Mean inverse distances in the exact ground state of masses 5, 1 and ∞ and charges −1, −1 and 10

In the 3D continuum (ħ = 1), three particles with masses 5, 1 and ∞ and charges −1, −1 and 10 have
H = p₁²/10 + p₂²/2 + 1/r₁₂ − 10/r₁₃ − 10/r₂₃.
E is the bottom of the spectrum, with particle 3 fixed. Bound ⟨1/r₁₂⟩ and ⟨1/r₂₃⟩ in the ground state.

Final and intermediate bounds are rounded outwards (lower ones down, upper ones up), with their coefficients rounded in the safe direction. Percentages come from the printed numbers.

1. A trial state. Any state's mean energy bounds E from above. Put r₁₂ = x + y, r₁₃ = x + z, r₂₃ = y + z, with volume r₁₂r₁₃r₂₃ dx dy dz. For the weight exp(−αx − βy − γz), let Π = αβγ. In units of 1/Π³, the overlap (the integral of 1) is 2(α + β + γ)(αβ + αγ + βγ) − 4Π, and the integral of 1/r₁₂ is 2α²β² + (α + β + γ)Π. By parts, ψ = e^(−F) has ⟨p²⟩ = ⟨∇²F⟩/2. Take ψ = exp(−11r₁₃/2 − r₂₃).
ψ² has (α, β, γ) = (11, 2, 13), Π = 286 and overlap 2·26·191 − 4·286 = 8788. 1/r₁₂ gives 2·22² + 7436 = 8404, 1/r₁₃ gives 2·143² + 7436 = 48334 and 1/r₂₃ gives 2·26² + 7436 = 8788.
Then p₁² gives (11/2)·48334 = 265837 and p₂² gives 8788. The kinetic energy is 0.1·265837 + (1/2)·8788 = 30977.7 and the net attraction is −8404 + 10·48334 + 10·8788 = 562816.
Multiplying the exponents by λ gives ⟨H⟩ ≤ 3.525λ² − 64.04369λ. At λ ≈ 9.084, E ≤ −64.04369²/(4·3.525) ≤ −290.893. That's below the threshold −250, so a ground state exists.

2. Bazley's bound. Without 1/r₁₂ the ground state is exp(−50r₁₃ − 10r₂₃), at −250 − 50 = −300, and the next level is 75/2 higher. The bare ground state has ⟨r₁₂⟩ = 3/100 + 3/20 − (3·50² + 7·50·10 + 3·10²)/(2·60³) ≤ 0.1539, so by Cauchy–Schwarz 1/r₁₂ is at least 1/0.1539 times its projector. That lifts this one state and leaves the next level where it is.
E ≥ −300 + min(1/0.1539, 75/2) ≥ −293.503.

3. Varying the repulsion. The ground state is a trial state for H + s/r₁₂, so a lower bound L on that gives s⟨1/r₁₂⟩ ≥ L + 290.893.
s = −1: L = −300, so ⟨1/r₁₂⟩ ≤ 9.11.
s = −0.5: L = −300 + min((1/2)/0.1539, 75/2) ≥ −296.752, so ⟨1/r₁₂⟩ ≤ 11.8.
s = 2.4: L = −300 + min(3.4/0.1539, 75/2) ≥ −277.908, so ⟨1/r₁₂⟩ ≥ 5.41.
s = 4.7: L = −300 + min(5.7/0.1539, 75/2) ≥ −262.963, so ⟨1/r₁₂⟩ ≥ 5.94.
s = 7.6: L = −300 + min(8.6/0.1539, 75/2) = −262.5, so ⟨1/r₁₂⟩ ≥ 3.73.

4. Varying particle 2's attraction. The same works for H + s/r₂₃. For 1s exponents a and b, ⟨r₁₂⟩ = 3/(2a) + 3/(2b) − (3a² + 7ab + 3b²)/(2(a + b)³).
s = −5: the exponent becomes 15 and ⟨r₁₂⟩ ≤ 0.1056; L = −250 − 15²/2 + min(1/0.1056, 84.375) ≥ −353.031, so ⟨1/r₂₃⟩ ≤ 12.5.
s = −2: the exponent becomes 12 and ⟨r₁₂⟩ ≤ 0.1296; L = −250 − 12²/2 + min(1/0.1296, 54) ≥ −314.284, so ⟨1/r₂₃⟩ ≤ 11.7.
s = 2: the exponent becomes 8 and ⟨r₁₂⟩ ≤ 0.1907; L = −250 − 8²/2 + min(1/0.1907, 24) ≥ −276.757, so ⟨1/r₂₃⟩ ≥ 7.06.
s = 5: the exponent becomes 5 and ⟨r₁₂⟩ ≤ 0.3020; L = −250 − 5²/2 + min(1/0.3020, 9.375) ≥ −259.189, so ⟨1/r₂₃⟩ ≥ 6.34.

5. The virial theorem. The kinetic energy is T = −E ≥ 290.893, and dilating the bare bound −300 limits the attraction to 2√(300T). The repulsion is the attraction less 2T, and that limit falls for T > 75, so ⟨1/r₁₂⟩ ≤ 2(√(300·290.893) − 290.893) ≤ 9.04.

Result: 5.94 ≤ ⟨1/r₁₂⟩ ≤ 9.04 and 7.06 ≤ ⟨1/r₂₃⟩ ≤ 11.7. The trial state has 8.69 and 9.08, and the widths are 35.7% and 51.1% of those, against 0.90% for the energy. A large basis gives 8.68 and 9.12 (uncertified).

Second case. Three particles with masses 5, 1 and ∞ and charges −1/2, −1 and 10 have
H = p₁²/10 + p₂²/2 + 1/(2r₁₂) − 5/r₁₃ − 10/r₂₃.

1. A trial state. Take ψ = exp(−5r₁₃/2 − r₂₃).
ψ² has (α, β, γ) = (5, 2, 7), Π = 70 and overlap 2·14·59 − 4·70 = 1372. 1/r₁₂ gives 2·10² + 980 = 1180, 1/r₁₃ gives 2·35² + 980 = 3430 and 1/r₂₃ gives 2·14² + 980 = 1372.
Then p₁² gives (5/2)·3430 = 8575 and p₂² gives 1372. The kinetic energy is 0.1·8575 + (1/2)·1372 = 3087/2 and the net attraction is −(1/2)·1180 + 5·3430 + 10·1372 = 30280.
Multiplying the exponents by λ gives ⟨H⟩ ≤ 1.125λ² − 22.06997λ. At λ ≈ 9.809, E ≤ −22.06997²/(4·1.125) ≤ −108.240. That's below the threshold −125/2, so a ground state exists.

2. Bazley's bound. Without 1/(2r₁₂) the ground state is exp(−25r₁₃ − 10r₂₃), at −125/2 − 50 = −225/2, and the next level is 75/2 higher. The bare ground state has ⟨r₁₂⟩ = 3/50 + 3/20 − (3·25² + 7·25·10 + 3·10²)/(2·35³) ≤ 0.1643, so by Cauchy–Schwarz 1/(2r₁₂) is at least (1/2)/0.1643 times its projector.
E ≥ −225/2 + min((1/2)/0.1643, 75/2) ≥ −109.457.

3. Varying the repulsion. The ground state is a trial state for H + s/r₁₂, so a lower bound L on that gives s⟨1/r₁₂⟩ ≥ L + 108.240.
s = −0.5: L = −225/2 = −112.5, so ⟨1/r₁₂⟩ ≤ 8.52.
s = −0.25: L = −225/2 + min((1/4)/0.1643, 75/2) ≥ −110.979, so ⟨1/r₁₂⟩ ≤ 11.0.
s = 2.8: L = −225/2 + min(3.3/0.1643, 75/2) ≥ −92.415, so ⟨1/r₁₂⟩ ≥ 5.65.
s = 5.6: L = −225/2 + min(6.1/0.1643, 75/2) ≥ −75.373, so ⟨1/r₁₂⟩ ≥ 5.86.
s = 8.6: L = −225/2 + min(9.1/0.1643, 75/2) = −75, so ⟨1/r₁₂⟩ ≥ 3.86.

4. Varying particle 2's attraction. The same works for H + s/r₂₃.
s = −3: the exponent becomes 13 and ⟨r₁₂⟩ ≤ 0.1330; L = −125/2 − 13²/2 + min((1/2)/0.1330, 46.875) ≥ −143.241, so ⟨1/r₂₃⟩ ≤ 11.7.
s = −2: the exponent becomes 12 and ⟨r₁₂⟩ ≤ 0.1415; L = −125/2 − 12²/2 + min((1/2)/0.1415, 46.875) ≥ −130.967, so ⟨1/r₂₃⟩ ≤ 11.4.
s = 2: the exponent becomes 8 and ⟨r₁₂⟩ ≤ 0.1993; L = −125/2 − 8²/2 + min((1/2)/0.1993, 24) ≥ −91.992, so ⟨1/r₂₃⟩ ≥ 8.12.
s = 3: the exponent becomes 7 and ⟨r₁₂⟩ ≤ 0.2248; L = −125/2 − 7²/2 + min((1/2)/0.2248, 18.375) ≥ −84.776, so ⟨1/r₂₃⟩ ≥ 7.82.

5. The virial theorem. The kinetic energy is T = −E ≥ 108.240, and dilating the bare bound −225/2 limits the attraction to 2√((225/2)T). The repulsion is the attraction less 2T, and that limit falls for T > 225/8, so ⟨1/r₁₂⟩ ≤ 2(√((225/2)·108.240) − 108.240)/(1/2) ≤ 8.44.

Result: 5.86 ≤ ⟨1/r₁₂⟩ ≤ 8.44 and 8.12 ≤ ⟨1/r₂₃⟩ ≤ 11.4. The trial state has 8.44 and 9.81, and the widths are 30.6% and 33.4% of those, against 1.1% for the energy. A large basis gives 8.29 and 9.66 (uncertified).